A one-dimensional mixture of five Bose gases with contact repulsion

Spinless particles fill an infinite line, with ħ = 1, total density 1 and pair potentials λc δ(x − x′). We bound the ground-state energy per particle, E, at λ = 0.02, 0.1, 1 and 10.

Species | Density | Mass | c with A | c with B | c with C | c with D | c with E
A (boson) | 0.2 | 1 | 3 | 3 | 2 | 5 | 1
B (boson) | 0.1 | 1.25 | 3 | 3 | 1 | 0 | 1
C (boson) | 0.2 | 1 | 2 | 1 | 2 | 2 | 2
D (boson) | 0.1 | 5 | 5 | 0 | 2 | 3 | 3
E (boson) | 0.4 | 1 | 1 | 1 | 2 | 3 | 6

Bounds on E and e(γ) are rounded outwards (lower ones down, upper ones up). Gaps come from the printed numbers.

A Lieb–Liniger gas of density n, inverse mass μ and coupling g has the energy density μn³e(γ)/2, with γ = g/(μn). Here e rises from γ at weak coupling to π²/3, and is enclosed from its integral equation, at the unrounded γ. The lowest state of any symmetry is bosonic, so this is a lower bound for any set of species that share μ and g. Split H into such pieces, where the μ's of those that hold a species add to at most its 1/mass, and the g's of those that hold a pair to at most its λc. The pieces' energies add to a lower bound.

λ | Piece | n | μ | g | γ | e(γ) ≥ | Energy
0.02 | ABCE | 0.9 | 0.36 | 0.02 | 0.0617 | 0.05546 | 0.007277
0.02 | CDE | 0.7 | 0.084 | 0.02 | 0.340 | 0.2633 | 0.003793
0.02 | AB | 0.3 | 0.438 | 0.04 | 0.304 | 0.2390 | 0.001413
0.02 | DE | 0.5 | 0.116 | 0.04 | 0.690 | 0.4769 | 0.003458
0.02 | E | 0.4 | 0.44 | 0.04 | 0.227 | 0.1846 | 0.002599
So E ≥ 0.01854. Unused coupling: AC 0.02, AD 0.1, CD 0.02.
0.1 | ABCE | 0.9 | 0.35 | 0.1 | 0.317 | 0.2480 | 0.03164
0.1 | CDE | 0.7 | 0.11 | 0.1 | 1.30 | 0.7772 | 0.01466
0.1 | AB | 0.3 | 0.45 | 0.199 | 1.47 | 0.8516 | 0.00517
0.1 | DE | 0.5 | 0.086 | 0.13 | 3.02 | 1.358 | 0.00730
0.1 | A | 0.2 | 0.2 | 0.001 | 0.0250 | 0.02336 | 0.00002
0.1 | D | 0.1 | 0.004 | 0.07 | 175 | 3.215 | 0.00001
0.1 | E | 0.4 | 0.454 | 0.27 | 1.49 | 0.8568 | 0.01245
So E ≥ 0.0712. Unused coupling: AB 0.001, AC 0.1, AD 0.5, BB 0.001, CD 0.1, DE 0.07.
1 | ABCE | 0.9 | 0.59 | 1 | 1.88 | 1.009 | 0.2170
1 | CDE | 0.7 | 0.2 | 0.85 | 6.07 | 1.928 | 0.0661
1 | AB | 0.3 | 0.21 | 1.4 | 22.2 | 2.773 | 0.0079
1 | CE | 0.6 | 0.054 | 0.15 | 4.63 | 1.705 | 0.0099
1 | A | 0.2 | 0.2 | 0.6 | 15.0 | 2.571 | 0.0021
1 | E | 0.4 | 0.156 | 4 | 64.1 | 3.094 | 0.0154
So E ≥ 0.318. Unused coupling: AB 0.6, AC 1, AD 5, BB 0.6, CD 1.15, DD 2.15, DE 2.15.
10 | ABCE | 0.9 | 0.8 | 8.1 | 11.3 | 2.391 | 0.6972
10 | ACDE | 0.9 | 0.2 | 1.9 | 10.6 | 2.348 | 0.1712
So E ≥ 0.868. Unused coupling: AA 20, AB 21.9, AC 10, AD 48.1, BB 21.9, BC 1.9, BE 1.9, CC 10, CD 18.1, CE 10, DD 28.1, DE 28.1, EE 50.

From above, a group of species shares one Lieb–Liniger wavefunction, with μ averaged over its particles and g over its pairs. Groups that overlap are independent, and add the mean field λc n n′ for each two of their species. Separate domains divide the line; n is then the density inside one, and its energy is weighted by its share.

λ | Group | Domain (share) | n | μ | g | γ | e(γ) ≤ | Energy
0.02 | AC | 1 (0.85) | 8/17 | 1 | 0.045 | 0.0956 | 0.08368 | 0.003706
0.02 | E | 1 (0.85) | 8/17 | 1 | 0.12 | 0.255 | 0.2046 | 0.009062
0.02 | B | 2 (0.15) | 2/3 | 0.8 | 0.06 | 0.113 | 0.09731 | 0.001730
0.02 | D | 2 (0.15) | 2/3 | 0.2 | 0.06 | 0.450 | 0.3349 | 0.001488
Mean field adds 0.005647, so E ≤ 0.02164.
0.1 | AC | 1 (0.85) | 8/17 | 1 | 0.225 | 0.478 | 0.3525 | 0.01561
0.1 | E | 1 (0.85) | 8/17 | 1 | 0.6 | 1.28 | 0.7670 | 0.03397
0.1 | B | 2 (0.15) | 2/3 | 0.8 | 0.3 | 0.563 | 0.4038 | 0.00718
0.1 | D | 2 (0.15) | 2/3 | 0.2 | 0.3 | 2.25 | 1.135 | 0.00504
Mean field adds 0.02824, so E ≤ 0.0901.
1 | A | 1 (0.66) | 10/33 | 1 | 3 | 9.90 | 2.304 | 0.0212
1 | E | 1 (0.66) | 20/33 | 1 | 6 | 9.90 | 2.304 | 0.1693
1 | B | 2 (0.13) | 10/13 | 0.8 | 3 | 4.88 | 1.748 | 0.0414
1 | D | 2 (0.13) | 10/13 | 0.2 | 3 | 19.5 | 2.712 | 0.0160
1 | C | 3 (0.21) | 20/21 | 1 | 2 | 2.10 | 1.085 | 0.0984
Mean field adds 0.1212, so E ≤ 0.468.
10 | ACE | 1 (0.89) | 80/89 | 1 | 28.125 | 31.3 | 2.909 | 0.9402
10 | B | 2 (0.11) | 10/11 | 0.8 | 30 | 41.3 | 2.994 | 0.0990
10 | D | 2 (0.11) | 10/11 | 0.2 | 30 | 165 | 3.212 | 0.0265
So E ≤ 1.066.

Method | λ = 0.02 | λ = 0.1 | λ = 1 | λ = 10
E ≥, pieces of one species (0.04 s per λ) | 0.00949 | 0.0344 | 0.103 | 0.129
E ≥, pieces of up to two species (0.2 s) | 0.01635 | 0.0627 | 0.229 | 0.369
E ≥, pieces of up to three species (0.3 s) | 0.01800 | 0.0694 | 0.297 | 0.648
E ≥, pieces of up to four species (0.4 s) | 0.01854 | 0.0712 | 0.318 | 0.868
E ≥, pieces of up to five species (0.5 s) | 0.01854 | 0.0712 | 0.318 | 0.868
E ≤, all independent | 0.02350 | 0.1045 | 0.804 | 7.130
E ≤, one group | 0.02362 | 0.1035 | 0.598 | 1.298
E ≤, all apart | 0.03322 | 0.1388 | 0.682 | 1.279
E ≤, best grouping | 0.02164 | 0.0901 | 0.468 | 1.066
best gap/upper bound | 14% | 21% | 32% | 19%